Sum-rule bounds on the Van Vleck susceptibility of thiocyanate

Thiocyanate, NCS⁻, is linear, in the order N–C–S along z. It has N–C = 1.18 Å and C–S = 1.66 Å. Ĥ is the Coulomb Hamiltonian of 10 electrons (20 more are frozen) in 10 orbitals: 9σ² 2π⁴ 3π⁴ of Hartree–Fock (RHF) in aug-cc-pVDZ, and the 5 virtual combinations spanning their coupled response to a magnetic field along x. Its rounded integrals define a finite-basis problem, not the continuum one. Energies are in Eh, with totals counted from E(RHF) = −489.914 Eh. The Fock levels are 9σ −0.335 (56% on N), 2π −0.302 (46% on C), 3π −0.141 (76% on S), v₁ 0.450, v₂ 0.490, v₃ 0.600, v₄ 0.810 and v₅ 1.003. Percentages are uncertified weights of orbitals on atoms and, below, of vectors in excitations i → a of the RHF determinant (only the largest are listed).

ψ is the lowest of 4936 ¹A₁ states (in C₂v). An excited state n, at ω above it, has strength s = |⟨n|L_x|ψ⟩|², with the electrons' angular momentum taken about the centre of nuclear charge. Bound ξ_xx = ½Σs/ω in atomic units, from the sums m_k = Σsωᵏ, which are expectation values in ψ, and a sharp floor under ω. Bounds are rounded outwards. Widths are taken from the printed bounds; other table entries, intermediate steps and diagnostics use unrounded values.

L_x takes ψ into 4836 excited ¹B₂ states, as 25% 9σ → v₂, 22% 2π → v₄ and 16% 3π → v₁. The lowest (89% 3π → v₁) has ω ≥ Δ = 0.363. Both ψ and Δ come from an untimed diagonalization, and are then verified. The sums are m₀ = 26.9462, m₁ = 19.4422, m₂ = 15.4922 and m₃ = 13.3428. Putting every ω at Δ gives Unsöld's ξ_xx ≤ ½m₀/Δ = 13.473/0.363 ≈ 37.2. The mean is a₁ = m₁/m₀ = 0.72152, so by convexity ξ_xx ≥ 13.473/0.72152 ≈ 18.6. With the variance b₁² = m₂/m₀ − a₁² ≈ 0.05434, the worst case is a 2×2 matrix with elements a₁, b₁ and a* that has one level at Δ. That needs a* = 0.363 + 0.05434/(0.72152 − 0.363) ≈ 0.5146, so ξ_xx ≤ 13.473/(0.72152 − 0.05434/0.5146) ≈ 21.9. From m₃ the true element is a₂ ≈ 0.7570, and 13.473/(0.72152 − 0.05434/0.7570) ≈ 20.73 is a lower bound again. In general the sums through m_2k fix k Lanczos steps, and ξ_xx = ½m₀/(a₁ − b₁²/(a₂ − b₂²/…)). As the derivatives of 1/ω alternate in sign, this is too low when cut off after a_k (Gauss), and too high when closed by the a* that puts a pole at Δ (Radau):
k | a_k | b_k | a* | ξ_xx ≥ | ≤ | width/middle
1 | 0.7215 | 0.2331 | 0.5146 | 18.6 | 21.9 | 16%
2 | 0.7570 | 0.2243 | 0.5705 | 20.73 | 21.05 | 1.5%
3 | 1.257 | 0.7152 | 1.109 | 20.865 | 20.948 | 0.40%
4 | 1.637 | 0.7548 | 1.441 | 20.911 | 20.934 | 0.11%
5 | 1.936 | 0.6911 | 1.326 | 20.9262 | 20.9312 | 0.024%

The 5 steps take 93 ms. At k = 2, Gauss puts the rounded strengths 14.49 at 0.505 and 12.45 at 0.973, and Radau 4.40 at 0.363, 14.27 at 0.649 and 8.28 at 1.037. The uncertified spectrum's main lines are 2.49 at 0.363 (89% 3π → v₁), 1.76 at 0.516 (55% 9σ → v₂) and 8.06 at 0.538 (40% 3π → v₃). Radau's pole at Δ gives 29% of its bound, and the real level 16% of ξ_xx. The upper side has 37% of the unrounded slack.

For comparison, coupled Hartree–Fock with all electrons and all of aug-cc-pVDZ gives ξ_xx = 27.4 (uncertified).